Moment hierarchy for the spin-1/2 XXZ model on the triangular kagome lattice, J = (0.5, 1), Δ = 0.5

Spins 1/2 with Pauli matrices X, Y, Z sit on the infinite triangular kagome lattice (a kagome lattice with a small triangle set into each triangle). Its 2D cell has nine sites (A1 to A3, B1 to B6), and B5(0,−1) is B5 shifted by (0,−1) cells. Each cell's 18 bonds form two symmetry classes:
class 1, J₁ = 0.5: A1–B1, A1–B3, A1–B5(0,−1), A1–B6(0,−1), A2–B1, A2–B2, A2–B4, A2–B5, A3–B2, A3–B3, A3–B4(−1,0), A3–B6(−1,0) (making a connected net)
class 2, J₂ = 1: B1–B2, B1–B3, B2–B3, B4–B5, B4–B6, B5–B6 (making triangles)
H = Σ J (XᵢXⱼ + YᵢYⱼ + Δ ZᵢZⱼ) counts each bond once, with Δ = 0.5. Bound the ground-state energy per site, e.

Bounds and proved ranges are rounded outwards (lower ends down, upper ends up). Gaps and percentages come from the printed numbers.

Let t₁, t₂ be the means of ⟨XX + YY⟩ over each class and z₁, z₂ those of ⟨ZZ⟩ over each class. Then e = (2/3)t₁ + (2/3)t₂ + (1/3)z₁ + (1/3)z₂. Averaged over spin rotations about z, a bond has ⟨XX⟩ = ⟨YY⟩ = t/2. Squares give a first bound. Products are symmetrized, so that anticommuting strings cancel, and a string outside H is bounded by ±1.
Call A1 site 0 and B1, B3, B5(0,−1), B6(0,−1) sites 1 to 4, with T₁ = X₀X₁+X₀X₂+X₀X₃+X₀X₄+Y₀Y₁+Y₀Y₂+Y₀Y₃+Y₀Y₄ and T₂ = Z₀Z₁+Z₀Z₂+Z₀Z₃+Z₀Z₄. For V = 5.99 + T₁ + 0.67 T₂,
  0 ≤ V² = 35.8801 + 11.98 T₁ + 8.0266 T₂ + T₁² + 1.34 T₁T₂ + 0.4489 T₂².
On average T₁ = 4t₁, T₂ = 4z₁, T₁² ≤ 24 + 4t₂ − 8z₁, T₁T₂ = −4t₁ and T₂² ≤ 12 + 4z₂, so 42.56 t₁ + 4t₂ + 24.1064 z₁ + 1.7956 z₂ ≥ −65.2669.
Call B1 site 0 and A1, A2, B2, B3 sites 1 to 4, with T₁ = X₀X₁+X₀X₂+Y₀Y₁+Y₀Y₂, T₂ = X₀X₃+X₀X₄+Y₀Y₃+Y₀Y₄, T₃ = Z₀Z₁+Z₀Z₂ and T₄ = Z₀Z₃+Z₀Z₄. For V = 3.96 + 0.67 T₁ + T₂ + 0.41 T₃ + 0.67 T₄,
  0 ≤ V² = 15.6816 + 5.3064 T₁ + 7.92 T₂ + 3.2472 T₃ + 5.3064 T₄ + 0.4489 T₁² + 1.34 T₁T₂ + 0.5494 T₁T₃ + 0.8978 T₁T₄ + T₂² + 0.82 T₂T₃ + 1.34 T₂T₄ + 0.1681 T₃² + 0.5494 T₃T₄ + 0.4489 T₄².
On average T₁ = 2t₁, T₂ = 2t₂, T₃ = 2z₁, T₄ = 2z₂, T₁² ≤ 8 − 4z₁, T₁T₂ ≤ 4 + 2t₁, T₁T₃ = −2t₁, T₁T₄ = 0, T₂² = 4 + 2t₂ − 4z₂, T₂T₃ = 0, T₂T₄ = −2t₂, T₃² ≤ 4, T₃T₄ ≤ 2 + 2z₁ and T₄² = 2 + 2z₂, so 12.194 t₁ + 15.16 t₂ + 5.7976 z₁ + 7.5106 z₂ ≥ −31.3018.
Multiplying by 0.003315 and 0.0431 and adding gives e ≥ −1.56547 + R, with the remainder R = 0.00002 t₁ + 0.00002 t₂ + 0.00355 z₁ + 0.00368 z₂ (rounded away from zero). Since t₁ ≥ −2, t₂ ≥ −2, z₁ ≥ −1 and z₂ ≥ −1, R ≥ −0.00731. So e ≥ −1.5728.

Any state bounds e from above. These repeat a unit along the given cell vectors, perhaps with commuting or disjoint gates on top, so that interval arithmetic can evaluate them on the infinite lattice.
optimized unit | repeated by | e ≤
nine unentangled spins | (1,0) (0,1) | −0.6666
nine spins with 18 commuting gates exp(−iθSᶻSᶻ), one a bond, in local axes | (1,0) (0,1) | −0.8806
one 15-site and one 12-site cluster | (1,0) (1,−3) | −0.9917
one 16-site and one 11-site cluster joined by three 4-site and two 3-site gates | (1,1) (1,−2) | −1.0039

The matrix ⟨P†Q⟩ over any list of operators is positive semidefinite in every state. A ground state averaged over symmetries keeps its energy, so entries can be equated under translations and 12 point operations, and many vanish or coincide by spin symmetries and time reversal. Optimizing over the remaining entries, or moments, is a semidefinite program, whose dual certificate is verified in interval arithmetic. Lists are centred on A1 and B1, with 1 included, and reach is the sum of an operator's sites' distances from the centre, in bonds. For example, with A1, B1, B3, B5(0,−1) as sites 0 to 3, the matrix's real part includes
P \ Q | X₀ | X₁ | X₂ | iZ₀Y₂ | iZ₀Y₃
X₀ | 1 | (1/2)t₁ | (1/2)t₁ | (1/2)t₁ | (1/2)t₁
X₁ | (1/2)t₁ | 1 | (1/2)t₂ | 0 | 0
X₂ | (1/2)t₁ | (1/2)t₂ | 1 | −z₁ | 0
iZ₀Y₂ | (1/2)t₁ | 0 | −z₁ | 1 | ⟨Y₂Y₃⟩
iZ₀Y₃ | (1/2)t₁ | 0 | 0 | ⟨Y₂Y₃⟩ | 1

rung | operators added (how many at each centre) | moments | e ≥ | relative gap to −1.0039 | uncertified t₁, t₂, z₁, z₂ | seconds
1 | X, Y, Z to reach 1 (15+15); H's own bond strings to reach 1 (12+12) | 12 | −1.2551 | 25% | −0.70, −0.85, −0.28, −0.39 | <0.1
2 | X, Y, Z to reach 3 (57+54); H's own bond strings to reach 6 (90+90) | 460 | −1.1112 | 11% | −0.67, −0.67, −0.33, −0.33 | 0.2
3 | other Pauli strings on bonds to reach 4 (108+90) | 637 | −1.1079 | 10% | −0.67, −0.66, −0.33, −0.33 | 0.3
4 | products of spins two steps apart to reach 2 (90+72) | 1114 | −1.0843 | 8.0% | −0.65, −0.66, −0.31, −0.33 | 0.7
5 | three-spin products to reach 2 (162+162) | 1276 | −1.0638 | 6.0% | −0.62, −0.66, −0.30, −0.33 | 1
6 | other Pauli strings on bonds to reach 6 (180+180); products of spins two steps apart to reach 3 (126+126); three-spin products to reach 5 (756+621) | 6875 | −1.0500 | 4.6% | −0.60, −0.66, −0.28, −0.33 | 44
Three-spin products live on connected triples.

Starting from rung 5's −1.0638, each group of operators is either dropped or extended by one shell, and the extensions' gains were used to choose rung 6:
operators | e ≥ if dropped | next reach (how many) | moments | e ≥ if extended
X, Y, Z | −1.0666 | 4 (93+87) | 1735 | −1.0630
H's own bond strings | −1.0650 | 7 (138+126) | 1690 | −1.0632
other Pauli strings on bonds | −1.0675 | 5 (156+150) | 1598 | −1.0610
products of spins two steps apart | −1.0668 | 3 (126+126) | 1609 | −1.0624
three-spin products | −1.0843 | 3 (378+378) | 1647 | −1.0557
Dropping three-spin products costs most, 0.0205 or 34% of that rung's gap. Of the extensions that were run, that of three-spin products gains most, 0.0081 or 14% of that rung's gap.

Rung 6 raises the −1.5728 worked out above to −1.0500, with a separate certificate that isn't printed. So −1.0500 ≤ e ≤ −1.0039, which is 0.3373 to 0.3834 below the unentangled state's −0.6666. Diagonalizing 9 sites with periods (1,0) (0,1) gives an uncertified −1.0064. Minimizing and maximizing a mean under rung 5 and e ≤ −1.0039 bounds it too.
symmetry-averaged mean | rung 6, uncertified | best trial state | proved range
t₁ | −0.602 | −0.551 | −0.698 to −0.506
t₂ | −0.665 | −0.663 | −0.667 to −0.509
z₁ | −0.283 | −0.253 | not run
z₂ | −0.332 | −0.331 | −0.334 to −0.208
XX on A1–B2 (2 steps) | 0.230 | not run | 0.018 to 0.421
XX on A1–A2 (2 steps) | −0.077 | not run | −0.284 to 0.380
XX on A1–B4 (3 steps) | 0.012 | not run | −0.494 to 0.528
XX on A1–B5 (3 steps) | 0.012 | not run | not run
XX on A1–B6 (4 steps) | 0.035 | not run | not run

At other values of Δ, rung 5 and a state with commuting gates, its repeating unit and angles chosen afresh for each row, give these bounds, beside the rung's uncertified means:
Δ | e ≥ | e ≤ | relative gap | t₁ | t₂ | z₁ | z₂ | XX on A1–B2
−0.1 | −0.8170 | −0.7238 | 13% | −0.63 | −0.66 | −0.28 | −0.33 | 0.26
0.1 | −0.8983 | −0.7719 | 16% | −0.62 | −0.66 | −0.28 | −0.33 | 0.25
0.3 | −0.9806 | −0.8248 | 19% | −0.62 | −0.66 | −0.29 | −0.33 | 0.24
0.7 | −1.1476 | −0.9384 | 22% | −0.62 | −0.66 | −0.30 | −0.33 | 0.24
0.9 | −1.2321 | −0.9983 | 23% | −0.61 | −0.66 | −0.30 | −0.33 | 0.24
1.3 | −1.4025 | −1.1909 | 18% | −0.61 | −0.66 | −0.31 | −0.33 | 0.23